18 particles with the Coulomb repulsion 1/r in a periodic 3D cell

18 identical classical particles lie in a periodic cell of volume 18, which is a 2 : 2 : 1 box. They and their images interact by v(r) = 1/r, in a uniform neutralizing background. Enclose e₀, the least value of the energy per particle e.

Bounds are rounded outwards (lower ones down, upper ones up). Gaps come from the printed bounds.

The edges are 3.302, 3.302, 1.651, and the wave exp(2πik·x) with indices (n₁ n₂ n₃) has k² = q/10.903, where q = n₁² + n₂² + 4n₃². Take Ewald's split v = s + w with s = erfc(√π r)/r, and let a hat denote the Fourier transform. Then e = b + ½ Σ s(r) + ½ Σ m ŵ(k). The first sum is over a particle's partners and images, averaged over particles, and the second over k ≠ 0, with m = |Σ exp(2πik·x)|²/324. The constant is b = [−ŝ(0) − w(0)]/2 = −1.5. Both sums are nonnegative, and a particle's own images give 2.12×10⁻⁵, so e₀ ≥ −1.5000.

A Bravais lattice fits if its reciprocal basis has integer indices with determinant ±18. The best found are:
basis | q | first three r (partners) | ½ Σ s | ½ Σ m ŵ | e, at most
(3 0 1) (3 0 −1) (0 3 1) | 13, 13, 13 | 1.101 (4), 1.135 (8), 1.557 (4) | 0.02641 | 0.02956 | −1.44403
(2 −3 0) (3 0 1) (3 0 −1) | 13, 13, 13 | 1.058 (4), 1.101 (2), 1.16 (2) | 0.02750 | 0.03002 | −1.44248
(1 3 0) (3 0 −1) (3 0 1) | 10, 13, 13 | 1.009 (4), 1.101 (2), 1.16 (2) | 0.0329 | 0.0375 | −1.4296
(3 1 0) (2 −2 1) (1 −3 −1) | 10, 12, 14 | 0.935 (2), 1.085 (2), 1.131 (2) | 0.0357 | 0.0393 | −1.4250
None of 304 numerical descents beats the first.

Following Delsarte and Yudin, move a function g(x) = Σ g_k cos(2πk·x)/18 from the first sum to the second. Both stay nonnegative if g lies below s summed over images and g_k ≥ −ŵ(k), and the bound rises by [g₀ − g(0)]/2. Linear programs find g, and Taylor bounds on boxes prove the inequality. Gaps are relative to the 0.0560 between b and the upper bound. Unused waves have g_k = 0, so their ½ Σ m ŵ is dropped, which is listed for the best trial on the same scale. The relaxed (dual) optimum can give an unused wave an impossible m ≤ −0.002, and the first with k² < 5.5 is named.
q up to | waves | lower bound | gap | dropped | violated | seconds
2 | 8 | −1.4977 | 96% | 53% | m(0 0 1) = −0.89 | 0.2
6 | 38 | −1.4790 | 62% | 53% | m(2 0 1) = −0.0065 | 0.2
13 | 102 | −1.4676 | 42% | 7.8% | m(3 3 0) = −0.076 | 0.5
26 | 300 | −1.44569 | 3.0% | under 0.1% | m(4 3 1) = −0.22 | 0.8
38 | 494 | −1.44437 | 0.61% | under 0.1% | m(2 0 3) = −0.052 | 2.2
53 | 830 | −1.44427 | 0.43% | under 0.1% | m(3 3 3) = −0.064 | 3.0
So −1.44427 ≤ e₀ ≤ −1.44403.

Some waves of the best certificate, with m averaged over those related by symmetry (uncertified; 0 means zero within the solvers' tolerance):
indices | number | q | k | ŵ | ŵ + g_k | m, relaxed | m, trial
(1 0 0) | 4 | 1 | 0.303 | 2.60 | 2.62 | 0 | 0
(1 1 0) | 4 | 2 | 0.428 | 0.975 | 0.975 | 0 | 0
(0 0 1) | 2 | 4 | 0.606 | 0.274 | 0.253 | 0 | 0
(1 1 1) | 8 | 6 | 0.742 | 0.103 | 0.0793 | 0 | 0
(2 0 1) | 8 | 8 | 0.857 | 0.0433 | 0.0237 | 0 | 0
(2 2 0) | 4 | 8 | 0.857 | 0.0433 | 0.0265 | 0 | 0
(2 1 1) | 16 | 9 | 0.909 | 0.0288 | 0.0124 | 0 | 0
(3 0 0) | 4 | 9 | 0.909 | 0.0288 | 0.0147 | 0 | 0
(3 1 0) | 8 | 10 | 0.958 | 0.0195 | 0.00690 | 0 | 0
(2 2 1) | 8 | 12 | 1.049 | 0.00911 | 0 | 0.12 | 0
(3 0 1) | 8 | 13 | 1.092 | 0.00630 | 0 | 0.31 | 1
(3 2 0) | 8 | 13 | 1.092 | 0.00630 | 0 | 0.14 | 0
(3 1 1) | 16 | 14 | 1.133 | 0.00439 | 0 | 0.30 | 0
(0 0 2) | 2 | 16 | 1.211 | 0.00216 | 0 | 0.68 | 1
(4 0 0) | 4 | 16 | 1.211 | 0.00216 | 0 | 0.0049 | 0
(1 0 2) | 8 | 17 | 1.249 | 0.00152 | 0 | 0.054 | 0
(3 2 1) | 16 | 17 | 1.249 | 0.00152 | 0.00019 | 0 | 0
(4 1 0) | 8 | 17 | 1.249 | 0.00152 | 0 | 0.066 | 0
(1 1 2) | 8 | 18 | 1.285 | 0.00108 | 0 | 0.034 | 0
(3 3 0) | 4 | 18 | 1.285 | 0.00108 | 0 | 0.19 | 1
Over all waves, and from unrounded values, the trial's ½ Σ (ŵ + g_k) m is under 1% of the gap, and its pairs' s − g is the rest.

The infinite bcc crystal has e = −1.44423. That lies within the enclosure, so no frustration is proved.